Effective mass along ∇x from the ground state's density, in an oblique lattice with plane group p1

In the infinite continuum, H = −∇² + (∇²√ρ)/√ρ has ground state √ρ, where

ρ = 1 + 0.3 C₁ − 0.15 C₂ − 0.2 C₃
C₁ = cos x
C₂ = sin y
C₃ = cos(x − y)

The coordinates are the phases of the reciprocal basis vectors, in which ∇² = ∂x² + 0.5∂x∂y + 1.25∂y². For small k along ∇x the lowest band is φ|k|². Bound φ = m/m*, which is also a mean-field condensate's superfluid fraction at this density.

Bounds are rounded outwards (lower ones down, upper ones up). Percentages come from the printed numbers.

For periodic u, the state √ρ exp(iκ(x + u)) has energy κ²J, where J = ⟨ρ|∇(x + u)|²⟩ is a mean over the cell. The best u is exact to order κ², so φ = min J. Subdividing the cell proves 0.42 ≤ ρ ≤ 1.58, so φ ≥ 0.42. By Cauchy–Schwarz, any conserved current also gives a lower bound. A uniform one gives φ ≥ 1/⟨1/ρ⟩ ≥ 0.91. At fixed x, ρ averages to 1 + 0.3 cos x, so the best u(x) gives the harmonic mean of that, φ ≤ 0.954.

Any u has a residual r = ∇·ρ∇(x + u), and correcting it would lower J by exactly ⟨r (−∇·ρ∇)⁻¹ r⟩. Replacing ρ there by its extremes puts the minimum between J − R/0.42 and J − R/1.58, where R = ⟨r (−∇²)⁻¹ r⟩. These twelve waves are needed, with −∇²f = tf:

wave | t | mean square
f₁ = sin x | 1 | 1/2
f₂ = cos y | 1.25 | 1/2
f₃ = sin(x − y) | 1.75 | 1/2
f₄ = cos x | 1 | 1/2
f₅ = sin y | 1.25 | 1/2
f₆ = cos(x − y) | 1.75 | 1/2
f₇ = cos(x + y) | 2.75 | 1/2
f₈ = sin 2x | 4 | 1/2
f₉ = sin(2x − y) | 4.25 | 1/2
f₁₀ = cos(x − 2y) | 5 | 1/2
f₁₁ = sin 2y | 5 | 1/2
f₁₂ = sin(2x − 2y) | 7 | 1/2

∇x·∇C₁ = −f₁, ∇x·∇C₂ = 0.25 f₂ and ∇x·∇C₃ = −0.75 f₃. So u = 0 has r = −0.3 f₁ − 0.0375 f₂ + 0.15 f₃ and R = 0.3²×(1/2)/1 + 0.0375²×(1/2)/1.25 + 0.15²×(1/2)/1.75 ≈ 0.05199, giving 0.876 ≤ φ ≤ 0.968, which gains nothing from below. Next vary u in f₁, f₂ and f₃.

−∇·(C₁∇f₁) = f₈
−∇·(C₂∇f₁) = (3/8) f₆ − (5/8) f₇
−∇·(C₃∇f₁) = (1/8) f₅ + (7/8) f₉
−∇·(C₁∇f₂) = (1/2) f₆ + (3/4) f₇
−∇·(C₂∇f₂) = (5/4) f₁₁
−∇·(C₃∇f₂) = (1/8) f₄ + (9/8) f₁₀
−∇·(C₁∇f₃) = −(1/2) f₅ + (5/4) f₉
−∇·(C₂∇f₃) = −(3/8) f₄ + (11/8) f₁₀
−∇·(C₃∇f₃) = (7/4) f₁₂

With coefficients c₁, c₂ and c₃, J = 1 + 0.3 c₁ + 0.0375 c₂ − 0.15 c₃ + 0.5 c₁² + 0.625 c₂² + 0.875 c₃². Near its minimum, u = −0.3 f₁ − 0.03 f₂ + 0.09 f₃ has J ≈ 0.94803 and
r = −0.0075 f₃ − 0.0058125 f₄ + 0.006 f₅ − 0.012375 f₆ + 0.034875 f₇ + 0.09 f₈ − 0.08625 f₉ + 0.0118125 f₁₀ − 0.005625 f₁₁ + 0.0315 f₁₂.
Then R ≈ 0.00229 (its largest parts being 44% from f₈, 38% from f₉ and 9.7% from f₇), so 0.9425 ≤ φ ≤ 0.9466. The best u has the symmetry of ∇x·∇ρ, and all such waves up to a cutoff give:

symmetrized waves in u | J ≤ | φ ≥ | φ ≤ | width/(1 − φ) | time
6 with t ≤ 1.75 | 0.9480 | 0.9427 | 0.9466 | 7.2% | 0.9 ms
16 with t ≤ 5 | 0.94573 | 0.94525 | 0.94561 | 0.66% | 0.7 ms
38 with t ≤ 12.25 | 0.945501 | 0.945481 | 0.945496 | 0.028% | 1 ms
86 with t ≤ 29.75 | 0.94549090 | 0.94549078 | 0.94549087 | 0.00017% | 1 ms

So 1.05765167 ≤ m*/m ≤ 1.05765178. Second order in ρ − 1 gives 1 − 0.05199, which is provably too high, by about 4.6% of 1 − φ. Along ∇y, φ lies in [0.9762, 0.9763], so that direction is lighter.

Changing the modulation gives:

ρ | second order | certified φ
1 + 0.15 C₁ − 0.075 C₂ − 0.1 C₃ | 0.9870 | [0.9868, 0.9869]
1 − 0.15 C₂ − 0.2 C₃ | 0.9930 | [0.9929, 0.9930]
1 + 0.3 C₁ − 0.2 C₃ | 0.9486 | [0.9464, 0.9465]
1 + 0.3 C₁ − 0.15 C₂ | 0.9544 | [0.9530, 0.9531]